Bounds on the magnetization curve of the spin-1/2 Heisenberg antiferromagnet on the J₁–J₂ honeycomb lattice, J = (1, 1/2)

Spins 1/2 sit on the infinite J₁–J₂ honeycomb lattice. Its 2D cell has two sites (A1, A2), and A2(−1,0) is A2 shifted by (−1,0) cells. Each cell's nine bonds form two symmetry classes:
class 1, J₁ = 1: A1–A2, A1–A2(−1,0), A1–A2(0,−1) (first neighbours, making a connected net)
class 2, J₂ = 1/2: A1–A1(1,0), A1–A1(0,1), A1–A1(1,−1), A2–A2(1,0), A2–A2(0,1), A2–A2(1,−1) (second neighbours, making separate nets)
H = Σ J Sᵢ·Sⱼ − h Σ Sᶻᵢ counts each bond once, with ħ = 1. Bound the ground-state energy per site e at every h ≥ 0, and the field h* at which all spins become polarized.

Decimal bounds and ranges are rounded outwards (lower ends down, upper ends up). Gaps come from the rounded bounds.

Let c₁, c₂ be the mean of ⟨S·S⟩ over each class, and m that of ⟨Sᶻ⟩. Then e = (3/2)c₁ + (3/2)c₂ − hm. A piece with total spin T has Tᶻ ≤ T, so any rising line under its levels, plotted against T, is an operator inequality in Tᶻ. Averaged over the piece's symmetry copies, it holds for these means in any state. S₁, S₂, … are a piece's spins as listed, and a sum of spins shares its letter with its quantum number.

The bond A1–A2 has levels −3/4, 1/4 at T = 0, 1, so c₁ ≥ max[−3/4, 2m − 3/4].
The bond A1–A1(1,0) likewise gives c₂ ≥ max[−3/4, 2m − 3/4].
(a) On the tetrahedron {A1, A2, A1(1,0), A1(0,1)}, T = S₁+S₂+S₃+S₄ gives S₁·S₂ + S₁·S₃ + S₁·S₄ + S₂·S₃ + S₂·S₄ + S₃·S₄ = (1/2)T(T+1) − 3/2. Its lowest level for each T is −3/2, −1/2, 3/2 at T = 0, 1, 2, and Tᶻ averages to 4m. So
  3c₁ + 3c₂ ≥ max[−3/2, 4m − 3/2, 8m − 5/2].

Minimizing e under these, with c₁ ≤ 1/4, c₂ ≤ 1/4 and |m| ≤ 1/2, gives a broken line:
h | optimal c₁, c₂ | optimal m | e ≥
0 to 2 | 1/4, −3/4 | 0 | −3/4
2 to 4 | 1/12, −1/4 | 1/4 | −1/4 − (1/4)h
above 4 | 1/4, 1/4 | 1/2 | 3/4 − (1/2)h
As e is concave in h, and its slope is at least −1/2, only the corners need proof, each by a positive combination of the inequalities:
  h = 0: e = (3/2)(c₁ + c₂) ≥ −3/4
  h = 2: e = (1/2)(3c₁ + 3c₂ − 4m) ≥ −3/4
  h = 4: e = (1/2)(3c₁ + 3c₂ − 8m) ≥ −5/4

Trial states give upper bounds. In the cone state the spins have azimuth 0° at A1, 180° at A2, advancing by 0° and 180° per cell along the axes, and one polar angle θ. So e ≤ −(1/4) sin²θ + (3/4) cos²θ − (1/2)h cos θ, which is least at cos θ = (1/4)h, up to 1.
State 1 has all spins up: c₁ = 1/4, c₂ = 1/4 and m = 1/2, so e ≤ 3/4 − (1/2)h.

The pieces are added one at a time below. Gaps are relative to 0.250, the size of the trial energy at h = 0. The last column is what the inequalities allow once e is at most the trial energy, before that is rounded.
h | e ≥ from bonds | with (a) | e ≤ | gap | m over its saturated value
0 | −2.250 | −0.750 | −0.250 (cone) | 200% | ≤ 0.50
1 | −2.250 | −0.750 | −0.312 (cone) | 175% | ≤ 0.63
2 | −2.250 | −0.750 | −0.500 (cone) | 100% | ≤ 0.75
3 | −2.250 | −1.000 | −0.812 (cone) | 75% | 0.12 to 0.88

Above h = 4 the lower bound equals the polarized state's energy, so h* ≤ 4. The cone is lower than that state up to h = 4. So h* = 4 exactly.